The fourth S level of four bosons on a centre of charge 4, by projecting the repulsion

Four identical spinless bosons of unit mass and charge −1 move around a fixed charge Z = 4. In the continuum and in atomic units, H = Σᵢ(pᵢ²/2 − 4/rᵢ) + Σᵢ<ⱼ 1/rᵢⱼ. The sector S has L = 0 and even parity, with multiplets at E₁ ≤ E₂ ≤ …. Enclose E₄.

Bounds and ranges are rounded outwards (lower ends down, upper ends up), with the blocks' levels rounded down. The shares kept and each step's gap come from the printed numbers.

Without repulsion the orbitals lie at −8/n², and S begins with 1s⁴ at −32; 1s³2s at −26; 1s³3s at −24.889; 1s³4s at −24.5; 1s³5s at −24.32. So E₄ ≥ −24.5. As Z → ∞ the fourth level becomes 1s³4s. The hydrogenic Slater integrals of 1s³4s, in units of Z, are F⁰ = 5/8 for 1s²; F⁰ = 22513/390625, G⁰ = 22848/9765625 for 1s4s.

For a projector P on pair functions, Cauchy–Schwarz gives 1/r₁₂ ≥ P(P r₁₂ P)⁻¹P (Bazley). With a single function this replaces ⟨1/r₁₂⟩ by 1/⟨r₁₂⟩. At Z = 4 the six pairs of 1s³4s S are:
pair | number | ⟨1/r₁₂⟩ | ⟨r₁₂⟩ | share kept
1s² S | 3 | F⁰ = 2.500 | 0.5469 | 73%
1s4s S | 3 | F⁰ + G⁰ = 0.2399 | 6.014 | 69%
Summed over pairs, that keeps 5.98 of a repulsion of 8.22.

Let P cover all pairs from 1s–4s, so that a boson outside this set feels no repulsion. Lower all omitted orbitals of each l to the first of them, written for instance ≥5s (Fox). This comparison Hamiltonian splits into blocks. The inner block, with all four in the set, has 35 states, starting at −20.919, −18.571, −18.398 and −17.668. The others have infinitely degenerate levels. Here are the lowest few, one for each symmetry of the core, which is named by its largest component:
1s³ S + ≥5s: −18.370 − 8/25 ≥ −18.690
1s² S + ≥2p, ≥2p: −14.106 − 8/4 − 8/4 ≥ −18.106
The first undercuts −17.668, so E₄ ≥ −18.690.

Next we add hydrogenic shells or compact orbitals r^(l+j) exp(−8r), j = 0, 1, …, whose one-boson levels are also replaced by lower bounds. Compact (1,1) means one s and one p in all. At each step E₄ lies above the lesser of the two block columns, and below full CI in the same orbitals, all verified in interval arithmetic. Gaps are relative to 7.165, the best CI energy's rise above −24.5, and times leave out the integrals and the other moves.
step | added | states | inner block's fourth level | lowest other block | CI | gap | seconds | other moves tried, and their gaps
1 | 1s–4s | 35 | −17.668 | S + ≥5s at −18.690 | −14.664 | 56% | 0.1 | –
2 | 5s–6s | 126 | −18.387 | S + ≥7s at −18.526 | −17.048 | 21% | 0.02 | compact (1,1): 42%
3 | compact (1,1) | 239 | −17.782 | S + ≥7s at −17.922 | −17.161 | 11% | 0.06 | 7s–8s: 19%
4 | compact (2,2,1) | 519 | −17.523 | S + ≥2p, ≥2p at −17.728 | −17.268 | 6.4% | 0.1 | 7s–8s: 9.3%
5 | 7s–8s, 2p | 1204 | −17.532 | S + ≥9s at −17.593 | −17.297 | 4.1% | 0.2 | compact (3,3,2,1): 5.6%
6 | compact (3,3,2,1) | 2510 | −17.450 | S + ≥9s at −17.512 | −17.325 | 2.6% | 0.4 | 9s–10s: 3.7%
7 | compact (5,4,3,2) | 6005 | −17.420 | S + ≥9s at −17.482 | −17.333 | 2.1% | 0.7 | 9s–10s: 2.1%
8 | 9s–10s | 8129 | −17.420 | S + ≥11s at −17.450 | −17.333 | 1.6% | 1.7 | compact (7,6,5,4,3): 1.7%
9 | compact (7,6,5,4,3) | 32345 | −17.396 | S + ≥11s at −17.423 | −17.335 | 1.2% | 15 | 11s–12s: 1.4%
10 | 11s–12s | 38126 | −17.396 | S + ≥13s at −17.404 | −17.335 | 0.96% | 31 | –
Step 2 moves the limiting block's ≥5s to ≥7s, worth 8(1/25 − 1/49) = 0.157, and the bound, now set by S + ≥7s, gains 0.164. Step 5 moves the limiting block's ≥2p to ≥3p for two bosons, worth 8(1/4 − 1/9 + 1/4 − 1/9) = 2.22, and the bound, now set by S + ≥9s, gains 0.135. The block S + ≥13s still limits the last step. Shells beyond n = 12 weren't tried. Thus −17.404 ≤ E₄ ≤ −17.335, from step 10.

These diagnostics are uncertified, and use unrounded values. The last CI state's repulsion of 6.11 comes mainly from the pair symmetries below. The fourth column is the share that the projection misses in each step's own CI state, or a dash if that has no such pairs. The last is how far the fourth inner level, whichever state that then is, falls if this symmetry's repulsion is dropped.
symmetry | pairs | repulsion | missed at steps 1–10 | fall
S | 5.99 | 6.10 | 26%, 18%, 5.1%, 2.5%, 2.4%, 1.7%, 1.3%, 1.3%, 0.91%, 0.91% | 7.11
P° | 0.01 | 0.0139 | –, –, 18%, 6.5%, 6.0%, 3.2%, 2.6%, 2.6%, 1.6%, 1.6% | 0.0174
In all 0.056 is missed, 99.6% of it in S pairs, against a last gap of 0.069 that includes a drop of 0.008 to the block S + ≥13s. Traces aside, the CI state (in brackets, the inner block's) has 3.993 (3.994) s and 0.007 (0.006) p bosons, and in unscreened orbitals it includes 41% (40%) 1s³7s, 28% (29%) 1s³6s, 10% (9.7%) 1s³8s and 7.9% (8.1%) 1s³4s.

The S continuum starts at the lowest S level of three bosons, which a separate calculation puts in [−17.300, −17.299]. So E₄ is bound by 0.035 to 0.105. Step 10's other eigenvalues put E₁ in [−19.367, −19.271], E₂ in [−17.539, −17.475] and E₃ in [−17.429, −17.367]. With the inner block's next level in place of its fourth, the best step gives only E₅ ≥ −17.404, which proves no gap above E₄.

Beyond first order, Δ = E₄ + (49/32)Z² − 2.05492Z lies in [−1.124, −1.054]. Projection and CI at other charges give:
Z = 6 (1s–7s, 2p + 25 compact): E₄ in [−43.960, −43.850], Δ in [−1.165, −1.054]
Z = 10 (1s–6s + 25 compact): E₄ in [−133.857, −133.622], Δ in [−1.282, −1.046]